Three lower bounds compared for a hindered plane rotor

(a) A plane rotor has H = −d²/dθ² + V with V = −(1/10) cos θ − (1/10) cos 2θ, on 2π-periodic functions and in units of its rotational constant. E₀ is its lowest energy. Bound E₀ by a solvable potential, by a factorization and by Temple's inequality.
(b) As in (a), with V = −(1/2) cos θ − (1/10) cos 2θ.

Bounds are rounded outwards (lower ones down, upper ones up), and energy variances are rounded up. Gaps, percentages and ratios of misses come from the rounded numbers as printed.

(a) The ground state has no node, so work among states even in θ. With c = cos θ ∈ [−1, 1], V = −c²/5 − c/10 + 1/10.

Without V, level n is n². Since
  V + 1/5 = −c²/5 − c/10 + 3/10 = (1 − c)(c/5 + 3/10) ≥ 0
min–max gives E₀ ≥ −1/5.

For real W(θ), integrating ‖ψ′ + Wψ‖² by parts gives H = A†A + U, with A = d/dθ + W and U = V + W′ − W². As A†A ≥ 0, E₀ ≥ inf U, and a number lies under U if the difference can be written with no negative term. With W = (bc + a) sin θ, U = b²c⁴ + 2abc³ + (a² − b² + 2b − 1/5)c² + (−2ab + a − 1/10)c − a² − b + 1/10, and inf U is largest near a = 0.105 and b = 0.0930. For W = (3c/32 + 17/160) sin θ,
  W′ = 3c²/16 + 17c/160 − 3/32 and W² = −9c⁴/1024 − 51c³/2560 − c²/400 + 51c/2560 + 289/25600
  U = 9c⁴/1024 + 51c³/2560 − c²/100 − 7c/512 − 129/25600
  U + 1/80 = (c + 1)[(c − 3/5)²(9c/1024 + 101/5120) + (1/512)(c − 4/25)² + 99/320000] ≥ 0
so E₀ ≥ −1/80 = −0.0125.

Let E₁ be the next level in this sector. Without V, level n is n². Since
  V + 1/5 = −c²/5 − c/10 + 3/10 = (1 − c)(c/5 + 3/10) ≥ 0
min–max gives E₁ ≥ 1 − 1/5 = 4/5. If E₁ ≥ ρ, then (H − E₀)(H − ρ) ≥ 0, so a state of mean energy η < ρ and variance σ² gives Temple's bounds η − σ²/(ρ − η) ≤ E₀ ≤ η.

For ψ = 1 + c/6, Hψ = −c³/30 − 13c²/60 + c/12 + 1/10. Averaging over the normalized measure, ⟨cⁿ⁺²⟩/⟨cⁿ⟩ = (n + 1)/(n + 2) and odd moments vanish, so ⟨c²⟩ = 1/2, ⟨c⁴⟩ = 3/8 and ⟨c⁶⟩ = 5/16. Then
  ‖ψ‖² = ⟨c²/36 + c/3 + 1⟩ = 1/72 + 1 = 73/72
  (ψ, Hψ) = ⟨−c⁴/180 − 5c³/72 − 73c²/360 + c/10 + 1/10⟩ = −1/480 − 73/720 + 1/10 = −1/288
  ‖Hψ‖² = ⟨c⁶/900 + 13c⁵/900 + 149c⁴/3600 − 77c³/1800 − 131c²/3600 + c/60 + 1/100⟩ = 1/2880 + 149/9600 − 131/7200 + 1/100 = 221/28800
so η = (−1/288)/(73/72) = −1/292 and σ² = (221/28800)/(73/72) − (1/292)² < 0.00756. Thus E₀ ≥ −1/292 − 0.00756/(4/5 + 1/292) > −0.0129.

So −0.0125 ≤ E₀ ≤ −0.0034, a gap of 4.7% of the zero-point energy (0.193). Numerically (uncertified) E₀ ≈ −0.00661. On the same scale the lower bounds −0.2000, −0.0125 and −0.0129 miss it by 100%, 3.1% and 3.3%, and the upper by 1.7%.

(b) With c = cos θ ∈ [−1, 1], V = −c²/5 − c/2 + 1/10.

Without V, level n is n². Since
  V + 3/5 = −c²/5 − c/2 + 7/10 = (1 − c)(c/5 + 7/10) ≥ 0
min–max gives E₀ ≥ −3/5.

With W = a sin θ, U = (a² − 1/5)c² + (a − 1/2)c + 1/10 − a², and inf U is largest near a = 0.472. For W = (19/40) sin θ,
  W′ = 19c/40 and W² = 361/1600 − 361c²/1600
  U = 41c²/1600 − c/40 − 201/1600
  U + 211/1600 = 41c²/1600 − c/40 + 1/160 = (1/40)(c − 1/2)² + c²/1600 ≥ 0
so E₀ ≥ −211/1600 > −0.13188.

Without V, level n is n². Since
  V + 3/5 = −c²/5 − c/2 + 7/10 = (1 − c)(c/5 + 7/10) ≥ 0
min–max gives E₁ ≥ 1 − 3/5 = 2/5.

For ψ = 1 + c/2 + c²/8, Hψ = −c⁴/40 − 13c³/80 + c²/16 + c/20 − 3/20. Averaging over the normalized measure, ⟨cⁿ⁺²⟩/⟨cⁿ⟩ = (n + 1)/(n + 2) and odd moments vanish, so ⟨c²⟩ = 1/2, ⟨c⁴⟩ = 3/8, ⟨c⁶⟩ = 5/16 and ⟨c⁸⟩ = 35/128. Then
  ‖ψ‖² = ⟨c⁴/64 + c³/8 + c²/2 + c + 1⟩ = 3/512 + 1/4 + 1 = 643/512
  (ψ, Hψ) = ⟨−c⁶/320 − 21c⁵/640 − 63c⁴/640 − c³/8 + 11c²/160 − c/40 − 3/20⟩ = −1/1024 − 189/5120 + 11/320 − 3/20 = −393/2560
  ‖Hψ‖² = ⟨c⁸/1600 + 13c⁷/1600 + 149c⁶/6400 − 73c⁵/3200 − 31c⁴/6400 + 11c³/200 − 13c²/800 − 3c/200 + 9/400⟩ = 7/40960 + 149/20480 − 93/51200 − 13/1600 + 9/400 = 4097/204800
so η = (−393/2560)/(643/512) = −393/3215 and σ² = (4097/204800)/(643/512) − (393/3215)² < 0.000987. Thus E₀ ≥ −393/3215 − 0.000987/(2/5 + 393/3215) > −0.12413.

So −0.12413 ≤ E₀ ≤ −0.12223, a gap of 0.40% of the zero-point energy (0.478). Numerically (uncertified) E₀ ≈ −0.122407. On the same scale the lower bounds −0.60000, −0.13188 and −0.12413 miss it by 100%, 2.0% and 0.36%, and the upper by 0.037%. Here Temple's inequality comes 0.009473/0.001723 ≈ 5.5 times closer than the factorization.